Certifying the spin gap of a 12-site piece of the triangular lattice in the Hubbard model

The sites, with one orbital each, lie on a triangular grid:

 1   2   3   4       5
   6   7       8   9  10
    11          12

The 17 nearest-neighbour bonds are 1–2–3–4, 6–7, 8–9–10, 1–6, 2–6, 2–7, 3–7, 4–8, 5–9, 5–10, 6–11, 7–11, 8–12 and 9–12. The Hamiltonian is H = −t Σ hᵢⱼ + U Σ nᵢ↑nᵢ↓, where hᵢⱼ = Σσ (c†ᵢσ cⱼσ + h.c.) hops along a bond. Here t = −1 and U = 6, so energies are in units of |t|.

For 12 electrons in this finite lattice model, E(S) is the lowest energy with total spin S. Which spin lies lowest, and by how much?

Bounds are rounded outwards (lower ones down, upper ones up). Gaps and ratios come from the rounded numbers.

The one-electron levels are −1.9586, −1.6180, −1.5816, −1.4142, −1.1356, −1, −0.0779, 0.6180, 0.8469, 1.4142, 2.6345 and 3.2724, so 12 free electrons close a shell below a gap of 0.9221. Site by site, the frontier orbitals are (0, 0, 0, 0, 0.71, 0, 0, 0, 0, −0.71, 0, 0) at −1 and (0.26, −0.27, −0.22, 0.57, 0.13, 0.25, −0.27, 0.18, −0.14, 0.13, 0.26, −0.43) at −0.0779. The odd ring on sites 8, 9 and 12 puts the graph outside Lieb's theorem. The table has the first four of the seven possible spins.

S | multiplets | free electrons | E(S) ≤ (Lanczos vector)
0 | 226,512 | −17.42 | −5.719
1 | 382,239 | −16.49 | −5.483
2 | 196,625 | −14.74 | −4.976
3 | 44,044 | −12.48 | −4.351

The trial states suggest Δ = E(1) − E(0) ≈ 0.236, but a positive lower bound on Δ needs a lower bound on E(1) above −5.719. We minimize ⟨H⟩ over moments for which ⟨A†B⟩ is a positive semidefinite matrix, and verify the dual solution in interval arithmetic. The sector enters as ⟨A†Z⟩ = 0 for Z = Σnᵢ − 12 and the total Sᶻ − S and S⁺, which annihilate a multiplet's top state. Moments are averaged over the four permutations of the sites that preserve H. Rung 0 draws A and B from 1, cᵢσ, nᵢ, nᵢ↑nᵢ↓, cᵢ↑cᵢ↓ and the spins Sᵢ, and each later rung adds a family, all together with adjoints, spin-rotated images and i ↔ j.

rung | added | moments | seconds | E(0) ≥ | E(1) ≥ | Δ ≥ | Δ ≤
0 | – | 295 and 538 | 0.4 | −16.793 | −16.209 | −10.490 | 11.310
1 | nᵢ↓cᵢ↑ on the 12 sites | 412 and 772 | 0.6 | −8.005 | −7.584 | −1.865 | 2.522
2 | Sᶻᵢcⱼ↑ + S⁻ᵢcⱼ↓ on the 17 bonds | 992 and 1993 | 3.9 | −6.424 | −6.240 | −0.521 | 0.941
3 | Sᶻᵢcₖ↑ + S⁻ᵢcₖ↓ on the 15 pairs i, k two bonds apart | 1822 and 3834 | 20 | −6.180 | −6.024 | −0.305 | 0.697
4 | Sᵢ×Sⱼ on the 17 bonds | 1883 and 4001 | 22 | −6.180 | −6.022 | −0.303 | 0.697

No rung proves Δ > 0: the last leaves 0.539 between the bounds on E(1), which is 2.3 times the expected gap. The differences of each rung's two lower bounds, 0.421, 0.184, 0.156 and 0.158 from rung 1 on, are only estimates. At rung 2, a rotation-invariant mixture with only ⟨S²⟩ ≥ 2 has 992 moments and gives E(1) ≥ −6.435, a loss of 0.195. Keeping Sᶻ = 1 but dropping the condition on S⁺ gives −6.251, a loss of 0.011.

Some uncertified moments at rung 4, beside the symmetry-averaged trial states', are:

moment | S = 0, optimum | S = 0, trial | S = 1, optimum | S = 1, trial
⟨Sᶻ₁⟩ | 0.000 | 0.000 | 0.044 | −0.028
⟨Sᶻ₂⟩ | 0.000 | 0.000 | 0.050 | 0.069
⟨Sᶻ₃⟩ | 0.000 | 0.000 | 0.012 | −0.073
⟨Sᶻ₄⟩ | 0.000 | 0.000 | 0.125 | 0.199
⟨Sᶻ₅⟩ | 0.000 | 0.000 | 0.194 | 0.351
⟨Sᶻ₆⟩ | 0.000 | 0.000 | 0.049 | 0.048
⟨Sᶻ₈⟩ | 0.000 | 0.000 | 0.015 | −0.106
⟨Sᶻ₉⟩ | 0.000 | 0.000 | −0.038 | −0.162
⟨h₁₂⟩ | −0.824 | −0.835 | −0.802 | −0.839
⟨h₁₆⟩ | −0.795 | −0.827 | −0.775 | −0.820
⟨h₂₃⟩ | −0.730 | −0.799 | −0.712 | −0.773
⟨h₂₆⟩ | −0.369 | −0.289 | −0.386 | −0.286
⟨h₂₇⟩ | −0.442 | −0.305 | −0.436 | −0.313
⟨h₃₄⟩ | −0.765 | −0.532 | −0.771 | −0.592
⟨h₄₈⟩ | −0.931 | −1.063 | −0.849 | −0.859
⟨h₅₉⟩ | −0.491 | −0.339 | −0.633 | −0.804
electrons per orbital at −1.4142 | 1.585 | 1.598 | 1.561 | 1.611
electrons per orbital at −1.1356 | 1.567 | 1.527 | 1.502 | 1.585
electrons per orbital at −1.0000 | 1.479 | 1.581 | 1.287 | 1.000
electrons per orbital at −0.0779 | 0.761 | 0.666 | 0.883 | 0.923

For other values of U the first rungs give these lower bounds on Δ.

U | E(0) ≤ | E(1) ≤ | difference | rung 1 | rung 2
−8 | −53.137 | −48.332 | 4.805 | 2.524 | 2.848
−2 | −24.376 | −22.974 | 1.402 | 0.680 | 0.808
1 | −14.504 | −13.745 | 0.759 | 0.528 | 0.667
2 | −11.965 | −11.347 | 0.618 | −0.141 | 0.320
4 | −8.073 | −7.701 | 0.372 | −1.337 | −0.293
8 | −4.357 | −4.184 | 0.173 | −1.930 | −0.517
16 | −2.206 | −2.132 | 0.074 | −1.394 | −0.299